Entropy of the four-colouring problem on a two-dimensional net with coordination 2, 3 and 4

The infinite net has sites A, B, C and D in each cell (x,y). The bonds are A–B, A–D(−1,−1), A–D(−1,1), B–C, C–C(0,1), C–D and their translates, where a bare letter means cell 0. Each site has one of the colours a, b, c, d, and δᵢⱼ is 1 for equal colours and 0 otherwise. The Boltzmann weight has a factor (1 − δᵢⱼ) for each bond. Z sums these weights on a box of N sites with free boundaries. Bound p = lim (ln Z)/N, the entropy per site.

Bounds are rounded outwards (lower ones down, upper ones up), and the gaps between them come from the printed numbers.

Label sublattices by x + y mod 2, and give the states a, b, c, d independent probabilities (1/2, 0, 0, 1/2) on A₀, B₁, C₀ and D₁; (0, 1/2, 1/2, 0) on A₁, B₀, C₁ and D₀, which breaks no exclusion. No state has an entropy above p, so p ≥ 0.6931.

Order the sites by y, then x, then letter, and write the weight as a product of one factor W per site, which depends on that site and on a few earlier ones, its shield. Summing over the last site turns its W into a number R(shield), and so on backwards, so each site multiplies Z by between min R and max R. Moving a positive factor from some sites in one W to their translates in another leaves p unchanged, and can make R more even. Each site is numbered 0, and its shield 1, 2, … is the first k of its list, but always includes those before the semicolon, with which it interacts.
A: D(−1,−1); C(−1,0), C(0,−1), A(1,−1), D(−2,0), D(−1,0), D(0,−1)
B: A; C(0,−1), A(1,−1), D(0,−1), D(−1,0), C(1,−1), C(−1,0)
C: B, C(0,−1); A(1,−1), D(0,−1), D(−1,0), C(1,−1), A
D: C, A(1,−1); C(1,−1), A(2,−1), D(1,−1), D(0,−1), D(−1,0)
Shield states are listed up to permuting the colours. States that break an exclusion within the shield cannot occur, and are left out.

With nothing moved, only the sites that interact with site 0 matter.
A: W = (1 − δ₀₁), and R = 3 always.
B: W = (1 − δ₀₁), and R = 3 always.
C: W = (1 − δ₀₁)(1 − δ₀₂), so R(aa) = 3, R(ab) = 2.
D: W = (1 − δ₀₁)(1 − δ₀₂), so R(aa) = 3, R(ab) = 2.
Hence 3 × 3 × 2 × 2 ≤ e^(4p) ≤ 3 × 3 × 3 × 3, and 0.895 ≤ p ≤ 1.099.

At k = 2, move factors from 1,2 of C to 0,2 of B.
A: W = (1 − δ₀₁), and R = 3 always.
B: W = (1 − δ₀₁) · (3/2)^δ₀₂, so R(aa) = 3, R(ab) = 3/2 + 2 = 7/2.
C: W = (1 − δ₀₁)(1 − δ₀₂) · (2/3)^δ₁₂, and R = 3×2/3 = 2 always.
D: W = (1 − δ₀₁)(1 − δ₀₂), so R(aa) = 3, R(ab) = 2.
Hence 3 × 3 × 2 × 2 ≤ e^(4p) ≤ 3 × 7/2 × 2 × 3, and 0.895 ≤ p ≤ 1.036.

At k = 3, move factors from 1,2 of B to 0,3 of A; 2,3 of C to 2,0 of A; 1,2 of C to 0,2 of B; 1,3 of C to 0,3 of B and 1,2 of D to 0,3 of C.
A: W = (1 − δ₀₁) · (6/7)^δ₀₃ · (8/9)^δ₀₂, so R(aaa) = 3, R(aab) = 6/7 + 2 = 20/7, R(aba) = 8/9 + 2 = 26/9, R(abb) = 16/21 + 2 = 58/21, R(abc) = 8/9 + 6/7 + 1 = 173/63.
B: W = (1 − δ₀₁) · (7/6)^δ₁₂ · (3/2)^δ₀₂ · (8/9)^δ₀₃, so R(aaa) = R(aba) = 3×7/6 = 7/2, R(aab) = 28/27 + 2×7/6 = 91/27, R(abb) = 4/3 + 2 = 10/3, R(abc) = 3/2 + 8/9 + 1 = 61/18.
C: W = (1 − δ₀₁)(1 − δ₀₂) · (9/8)^(δ₁₃ + δ₂₃) · (2/3)^(−δ₀₃ + δ₁₂), so R(aaa) = 3×27/32 = 81/32, R(aab) = 1 + 2×2/3 = 7/3, R(aba) = R(abb) = 2×9/8 = 9/4, R(abc) = 3/2 + 1 = 5/2.
D: W = (1 − δ₀₁)(1 − δ₀₂) · (2/3)^δ₁₂, and R = 3×2/3 = 2 always.
Hence 173/63 × 10/3 × 9/4 × 2 ≤ e^(4p) ≤ 3 × 7/2 × 81/32 × 2, and 0.929 ≤ p ≤ 0.994.

At k = 5, move factors from 1,2 of A to 4,0 of C; 1,3 of A to 5,0 of C; 1,2 of B to 0,3 of A; 1,3 of B to 0,4 of A; 2,3 of C to 2,0 of A; 1,2 of C to 0,2 of B; 1,3 of C to 0,3 of B and 1,2 of D to 0,3 of C.
A: W = (1 − δ₀₁) · (22/23)^(δ₁₂ + δ₁₃) · (6/7)^δ₀₃ · (26/25)^δ₀₄ · (7/8)^δ₀₂. The 51 sums run from R(abcaa) = 0.875 + 0.857 + 1 = 2.732 to R(abbca) = 0.750 + 1.040 + 1 = 2.790.
B: With the exclusion already obeyed on 2–4, W = (1 − δ₀₁) · (7/6)^δ₁₂ · (25/26)^δ₁₃ · (17/11)^δ₀₂ · (7/8)^δ₀₃. The 36 sums run from R(abbaa) = 119/88 + 2 = 295/88 to R(abcaa) = 17/11 + 7/8 + 1 = 301/88.
C: With the exclusion already obeyed on 2–4, W = (1 − δ₀₁)(1 − δ₀₂) · (23/22)^(δ₀₄ + δ₀₅) · (8/7)^(δ₁₃ + δ₂₃) · (11/17)^δ₁₂ · (3/2)^δ₀₃. The 36 sums run from R(abaaa) = 2×1.143 = 2.286 to R(abccc) = 1.639 + 1 = 2.639.
D: With the exclusion already obeyed on 3–5, W = (1 − δ₀₁)(1 − δ₀₂) · (2/3)^δ₁₂, and R = 3×2/3 = 2 always.
Hence, rounding outwards, 2.732 × 295/88 × 2.285 × 2 ≤ e^(4p) ≤ 2.790 × 301/88 × 2.640 × 2, and 0.933 ≤ p ≤ 0.980.

Next, arbitrary moved factors are optimized for each side separately, the lower one by a local search. The upper bound is then the Markov entropy decomposition, which replaces the entropy per site by that of a site given its shield. Gaps are relative to Δ ≈ 0.956, the midpoint of the best bounds.
k | shield states | p ≥ | p ≤ | gap/Δ | time
1 | 6 | 0.895 | 1.099 | 21% | 0.05 s
2 | 8 | 0.895 | 1.036 | 15% | 0.05 s
3 | 20 | 0.944 | 0.983 | 4.1% | 0.07 s
4 | 50 | 0.948 | 0.967 | 2.0% | 0.07 s
5 | 159 | 0.9527 | 0.9600 | 0.76% | 0.1 s
6 | 544 | 0.9535 | 0.9584 | 0.51% | 0.2 s
7 | 1,704 | 0.9545 | 0.9571 | 0.27% | 1 s

The Bethe approximation, 0.9548, is not excluded by the bounds. At k = 6, the upper bound is 1.099 with nothing moved, no better with one-site factors, 0.9692 with pairs, 0.9587 with triples, 0.9585 with four-site factors and 0.9584 with all.